Charge transfer with seven strictly correlated electrons on 7 sites of a Lieb lattice

A finite lattice model has seven electrons, at most two per site. The sites are A (2,0), B (2,1), C (0,2), D (1,2), E (2,2), F (3,2), G (2,3):

      A
      B
  C D E F
      G

The Coulomb pair energy 100/r is rounded to w = 100, 71, 50, 45, 35, 33 at squared distances r² = 1, 2, 4, 5, 8, 9. A pair on one site has w = 300. For 0 ≤ x ≤ 1 the mean occupations are ρ = A 0.4, B 0.9, C 0.2 + x, D 0.7, E 2 − x, F 1.9, G 0.9. A plan is a mixture of configurations (lists of occupied sites) with these means, and V(x) is the least mean repulsion of any plan.

The pair energies are
    A   B   C   D   E   F   G
A 300 100  35  45  50  45  33
B     300  45  71 100  71  50
C         300 100  50  33  45
D             300 100  50  71
E                 300 100 100
F                     300  71
G                         300

Lower bounds. For a potential u on the sites, let c be the least of repulsion minus summed u over the 393 configurations. Averaging over a plan gives V(x) ≥ c + Σ u_i ρ_i(x), a line of slope u_C − u_E. Each u below is optimal at the stated x, and a configuration that attains c is in brackets.
1. At x = 0, u = (67, 262, 0, 186, 549, 436, 195) has c = 2048 − 2485 = −437 (ABDEEFF) and Σuρ = 2494.7 − 549x, so V ≥ 2057.7 − 549x.
2. At x = 1, u = (0, 155, 198, 134, 389, 317, 88) has c = 1594 − 1510 = 84 (ABCDEFF) and Σuρ = 1732.4 − 191x, so V ≥ 1816.4 − 191x.
3. Lines 1 and 2 cross at x ≈ 0.67, where u = (12, 191, 0, 149, 457, 374, 124) has c = 1878 − 1865 = 13 (ABCEEFF) and Σuρ = 2017.2 − 457x, so V ≥ 2030.2 − 457x.
4. Lines 1 and 3 cross at x ≈ 0.30, where u = (12, 207, 0, 186, 494, 381, 152) has c = 1807 − 1926 = −119 (ABDEEFG) and Σuρ = 2170 − 494x, so V ≥ 2051 − 494x.
5. Lines 2 and 3 cross at x ≈ 0.80, where u = (0, 155, 190, 134, 397, 317, 88) has c = 1594 − 1510 = 84 (ABCDEFF) and Σuρ = 1746.8 − 207x, so V ≥ 1830.8 − 207x.
6. Lines 1 and 4 cross at x ≈ 0.12, where u = (24, 219, 0, 186, 506, 393, 152) has c = 2048 − 2227 = −179 (ABDEEFF) and Σuρ = 2232.4 − 506x, so V ≥ 2053.4 − 506x.
7. Lines 3 and 4 cross at x ≈ 0.56, where u = (12, 200, 0, 179, 487, 374, 145) has c = 1628 − 1705 = −77 (ABCEEFG) and Σuρ = 2125.2 − 487x, so V ≥ 2048.2 − 487x.
8. Lines 3 and 5 cross at x ≈ 0.80, where u = (12, 188, 0, 146, 451, 371, 121) has c = 1878 − 1844 = 34 (ABCEEFF) and Σuρ = 1992 − 451x, so V ≥ 2026 − 451x.

Upper bounds. At both ends, and wherever the highest line changes, a plan attains it:
x = 0: 0.4 BDEEFFG + 0.2 BCEEFFG + 0.1 ABDEEFF + 0.1 ABDEEFG + 0.1 ABEEFFG + 0.1 ADEEFFG costs 0.4·2176 + 0.2·1990 + 0.1·2048 + 0.1·1807 + 0.1·2057 + 0.1·1981 = 2057.7.
Lines 1 and 6, x = 4.3/43 = 0.1: 0.3 BCEEFFG + 0.3 BDEEFFG + 0.1 ABDEEFF + 0.1 ABDEEFG + 0.1 ABDEFFG + 0.1 ADEEFFG costs 0.3·1990 + 0.3·2176 + 0.1·2048 + 0.1·1807 + 0.1·1694 + 0.1·1981 = 2002.8.
Lines 6 and 4, x = 2.4/12 = 0.2: 0.3 BCEEFFG + 0.2 ABDEFFG + 0.2 BDEEFFG + 0.1 ABDEEFG + 0.1 ADEEFFG + 0.1 BCDEEFF costs 0.3·1990 + 0.2·1694 + 0.2·2176 + 0.1·1807 + 0.1·1981 + 0.1·2024 = 1952.2.
Lines 4 and 7, x = 2.8/7 = 0.4: 0.3 BCEEFFG + 0.2 ABDEFFG + 0.2 BCDEFFG + 0.1 ABDEEFG + 0.1 ADEEFFG + 0.1 BCDEEFF costs 0.3·1990 + 0.2·1694 + 0.2·1682 + 0.1·1807 + 0.1·1981 + 0.1·2024 = 1853.4.
Lines 7 and 3, x = 18/30 = 0.6: 0.4 BCDEFFG + 0.2 ABDEFFG + 0.2 BCEEFFG + 0.1 ABCEEFG + 0.1 ACDEEFF costs 0.4·1682 + 0.2·1694 + 0.2·1990 + 0.1·1628 + 0.1·1836 = 1756.
Lines 3 and 8, x = 4.2/6 = 0.7: 0.6 BCDEFFG + 0.1 ABCEEFF + 0.1 ABCEEFG + 0.1 ABDEFFG + 0.1 ACEEFFG costs 0.6·1682 + 0.1·1878 + 0.1·1628 + 0.1·1694 + 0.1·1811 = 1710.3.
Lines 8 and 5, x = 195.2/244 = 0.8: 0.6 BCDEFFG + 0.2 ABCEFFG + 0.1 ABCEEFG + 0.1 ACDEEFF costs 0.6·1682 + 0.2·1548 + 0.1·1628 + 0.1·1836 = 1665.2.
Lines 5 and 2, x = 14.4/16 = 0.9: 0.6 BCDEFFG + 0.2 ABCEFFG + 0.1 ABCDEFG + 0.1 ACCEEFF costs 0.6·1682 + 0.2·1548 + 0.1·1365 + 0.1·1892 = 1644.5.
x = 1: 0.4 BCDEFFG + 0.2 BCCEFFG + 0.1 ABCDEFF + 0.1 ABCDEFG + 0.1 ABCEFFG + 0.1 ACDEFFG costs 0.4·1682 + 0.2·1746 + 0.1·1594 + 0.1·1365 + 0.1·1548 + 0.1·1527 = 1625.4.
Mixing neighbouring plans attains it in between, so V is exact throughout. Its greatest sag below its end-to-end chord is 46.66, and relative to that the largest gap was 74% with 2 lines, 21% with 3, 3.3% with 4, 2.4% with 5 or 6 and 1.3% with 7.

At a kink two potentials are optimal, so their difference stops a combination of counts n from fluctuating:
x | slope | in every optimal plan
0.1 | −549 → −506 | n(CD) = 1
0.2 | −506 → −494 | n(CDG) = 2
0.4 | −494 → −487 | n(AC) = 1
0.6 | −487 → −457 | 10n(DE) + 7n(G) + 3n(B) = 30, and also n(BDE) = 3
0.7 | −457 → −451 | n(AC) − n(E) = 0
0.8 | −451 → −207 | 244n(C) + 42n(AD) + 21n(BG) = 328, and also n(C) = 1
0.9 | −207 → −191 | n(C) − n(E) = 0
For any bias b between −451 and −207, V(x) − bx is least at x = 0.8.